Whole electrons as constraints: H₃PSH⁺ as the P–S bond stretches, (6e, 6o)

The model geometry is Cs, with these bond lengths in Å: P–S 2.05; P–H1, P–H2 1.41; P–H3 1.40; S–H4 1.35. Angles: H3–P–S 106°, H1–P–S 115°, H4–S–P 95°. Dihedrals: H1–P–S–H4 62°, H3–P–S–H4 180°. From there P–S is set to r = 2.05, 4.1, 5.1 and 6.6 Å, the pieces moving rigidly. At each point H is the Coulomb Hamiltonian of 6 electrons in the 6 active orbitals of a ¹A′ CASSCF/def2-SVP solution, with 14 inner orbitals (10 a′, 4 a″) kept full. This finite model is defined by its integrals in double precision, and its lower bounds say nothing about the continuum.

The active orbitals are rotated to diagonalize their Löwdin population on one side of the bond, A (P, H1, H2 and H3), assigned to A if that exceeds ½, and made natural within each side. At 6.6 Å, A has orbitals 1, 2 and 3 of these (Cs labels):
1 (a′): σ(P–H3); H3 1s 43%, P 3p 40%
2 (a′): on P; P 3p 81%, P 3s 13%
3 (a′): σ*(P–H3); H3 1s 51%, P 3p 35%
4 (a′): σ(S–H4); S 3p 56%, H4 1s 42%
5 (a′): S 3p
6 (a′): σ*(S–H4); H4 1s 51%, S 3p 38%

E(r) is H's lowest singlet eigenvalue, in millihartree (mEh) from −740.142 hartree, and the stretching energy is E(6.6 Å) − E(2.05 Å). Do the density-matrix lower bounds share out fractions of an electron, and what does it buy to forbid that?

Energy bounds are rounded outwards (lower ones down, upper ones up). The gaps and percentages that follow come from the printed numbers, and are rounded up where marked ≤.

⟨H⟩ is linear in the one- and two-electron density matrices (the moments), so its minimum under conditions that every state obeys is a lower bound, here certified in interval arithmetic. The minimizing moments are called the optimum. With annihilators a, occupations n = a†a and their total N, ⟨B†B⟩ ≥ 0 for any linear combination B of monomials aa (D), a†a† (Q) or a†a (G). For aaa (T1) or a†aa (T2), the three-electron terms cancel in ⟨B†B + BB†⟩ ≥ 0. The moments are spin-invariant, and obey the sum rules ⟨X(N − 6)⟩ = ⟨XS_z⟩ = 0 for X = 1 or a†a.

A count K, meaning a sum of occupations with integer coefficients, has integer eigenvalues, so ⟨(K − j)(K − j − 1)⟩ ≥ 0 for every whole j. This cut is linear in the moments. It says that if ⟨K⟩ has the fractional part f, then K's variance is at least f(1 − f), where G only asks for 0.

Full CI gives a numerically exact trial state Ψ, and a stretching energy of 112.376 mEh. Each lower bound below is followed by its gap to the trial energy, as a share of that. N_A counts the active electrons on A, and is listed by its mean and variance (rounded and uncertified). A ! marks a variance that no state could have.
r | E ≤ | N_A in Ψ | E ≥ by DQG | its N_A | E ≥ by DQG+T1+T2 | its N_A
2.05 Å | 0.351 | 2.957, 0.409 | −2.13 (2.2%) | 2.958, 0.401 | 0.335 (0.014%) | 2.957, 0.409
4.1 Å | 108.719 | 3.026, 0.029 | 106.733 (1.8%) | 3.040, 0.034 ! | 108.713 (0.0053%) | 3.026, 0.029
5.1 Å | 112.485 | 3.001, 0.001 | 111.470 (0.90%) | 3.006, 0.003 ! | 112.483 (≤ 0.0018%) | 3.001, 0.001
6.6 Å | 112.727 | 3.000, 0.000 | 111.860 (0.77%) | 3.004, 0.001 ! | 112.726 (≤ 0.00089%) | 3.000, 0.000
So at 6.6 Å, DQG shares the charge between the sides as no state or mixture of states could.

At 6.6 Å, Ψ has the leading weights |210210⟩ 0.977, |210012⟩ 0.012, |012210⟩ 0.0086, |210111⟩ 0.0013 (digits are occupations), and the mean occupations 1.98, 1.00, 0.02, 1.98, 1.00, 0.02. The DQG optimum has 1.98, 1.00, 0.02, 1.97, 1.00, 0.03. A search over coefficients 0 and ±1 now adds, at first one at a time, cuts that are violated by over 0.001 (n with no arrow counts both spins). Each line describes the optimum under the cuts above it, only the first few are shown, and a sum marked ≈ was taken before rounding. From DQG, each line's cut is the best of up to six tried, except an opening one for N_A.

From DQG, where E ≥ 111.860:
K = N_A = n₁ + n₂ + n₃ has the mean 3.0041 and the variance 0.0011, below 0.0041×0.9959 = 0.0041 (in Ψ, 3.0000 and 0.0000). Imposing ⟨(K − 3)(K − 4)⟩ ≥ 0 gives E ≥ 112.003, with 16% of the gap closed.
K = n₁↑ + n₂↓ + n₃↑ − n₄↑ − n₆↑ has the mean 0.5002 and the variance 0.2404, below 0.5002×0.4998 = 0.2500 (in Ψ, 0.5000 and 0.2503). Imposing ⟨K(K − 1)⟩ ≥ 0 gives E ≥ 112.182, with 37% of the gap closed so far.
K = n₁↓ + n₂ + n₃ + n₄ + n₆ − n₅ has the mean 3.0109 and the variance 0.0047, below 0.0109×0.9891 = 0.0108 (in Ψ, 3.0102 and 0.0101). Imposing ⟨(K − 3)(K − 4)⟩ ≥ 0 gives E ≥ 112.191, with 38% of the gap closed so far.
K = n₁↑ + n₄↓ + n₅↓ + n₆↑ − n₁↓ − n₄↑ − n₆↓ has the mean 0.4999 and the variance 0.2433, below 0.4999×0.5001 = 0.2500 (in Ψ, 0.5000 and 0.2530). Imposing ⟨K(K − 1)⟩ ≥ 0 gives E ≥ 112.197, with 39% of the gap closed so far.
K = n₁↑ + n₂ + n₃ has the mean 2.0107 and the variance 0.0092, below 0.0107×0.9893 = 0.0106 (in Ψ, 2.0102 and 0.0101). Imposing ⟨(K − 2)(K − 3)⟩ ≥ 0 gives E ≥ 112.205, with 40% of the gap closed so far.

At 4.1 Å, the orbitals are 1 [σ(P–H3), a′], 2 [on P, a′], 3 [σ*(P–H3), a′], 4 [σ(S–H4), a′], 5 [S 3p, a′] and 6 [σ*(S–H4), a′], with the first 3 on A. Ψ has the leading weights |210210⟩ 0.948, |220200⟩ 0.027, |210012⟩ 0.011, |012210⟩ 0.0084, and the mean occupations 1.98, 1.03, 0.02, 1.97, 0.97, 0.02. The DQG optimum has 1.98, 1.04, 0.02, 1.97, 0.96, 0.03.

From DQG, where E ≥ 106.733:
K = N_A = n₁ + n₂ + n₃ has the mean 3.0395 and the variance 0.0341, below 0.0395×0.9605 = 0.0379 (in Ψ, 3.0262 and 0.0287). Imposing ⟨(K − 3)(K − 4)⟩ ≥ 0 gives E ≥ 106.808, with 3.8% of the gap closed.
K = n₁↑ + n₂↓ + n₃↑ − n₄↑ − n₆↑ has the mean 0.5181 and the variance 0.2451, below 0.5181×0.4819 = 0.2497 (in Ψ, 0.5132 and 0.2504). Imposing ⟨K(K − 1)⟩ ≥ 0 gives E ≥ 106.922, with 9.5% of the gap closed so far.
K = n₁ + n₂ + n₃ − n₄ − n₆ has the mean 1.0359 and the variance 0.0320, below 0.0359×0.9641 = 0.0346 (in Ψ, 1.0264 and 0.0294). Imposing ⟨(K − 1)(K − 2)⟩ ≥ 0 gives E ≥ 106.993, with 13% of the gap closed so far.
K = n₁ + n₂↑ + n₃ has the mean 2.5163 and the variance 0.2487, below 0.5163×0.4837 = 0.2497 (in Ψ, 2.5128 and 0.2499). Imposing ⟨(K − 2)(K − 3)⟩ ≥ 0 gives E ≥ 107.117, with 19% of the gap closed so far.

The lower bounds after up to 23 such cuts each (at most 12 a round), with the share of each gap that the cut for N_A alone closes, and that all of them close (– if the search found none violated by over 0.001, or there was no gap):
r | DQG and cuts | N_A alone | all cuts | DQG+T1+T2 and cuts | N_A alone | all cuts
2.05 Å | −2.13 (2.2%) | – | – | 0.335 (0.014%) | – | –
4.1 Å | 107.117 (1.4%) | 3.8% (E ≥ 106.808) | 19% | 108.713 (0.0053%) | – | –
5.1 Å | 111.761 (0.64%) | 12% (E ≥ 111.593) | 29% | 112.483 (≤ 0.0018%) | – | –
6.6 Å | 112.211 (0.46%) | 16% (E ≥ 112.003) | 40% | 112.726 (≤ 0.00089%) | – | –

At 6.6 Å, DQG with cuts (9.9 s, the whole search included) is still looser than DQG+T1+T2 without (2.2 s). In this orbital space the stretching energy is at least 111.860 − 0.351 = 111.509 mEh by DQG, and at least 112.726 − 0.351 = 112.375 by DQG+T1+T2.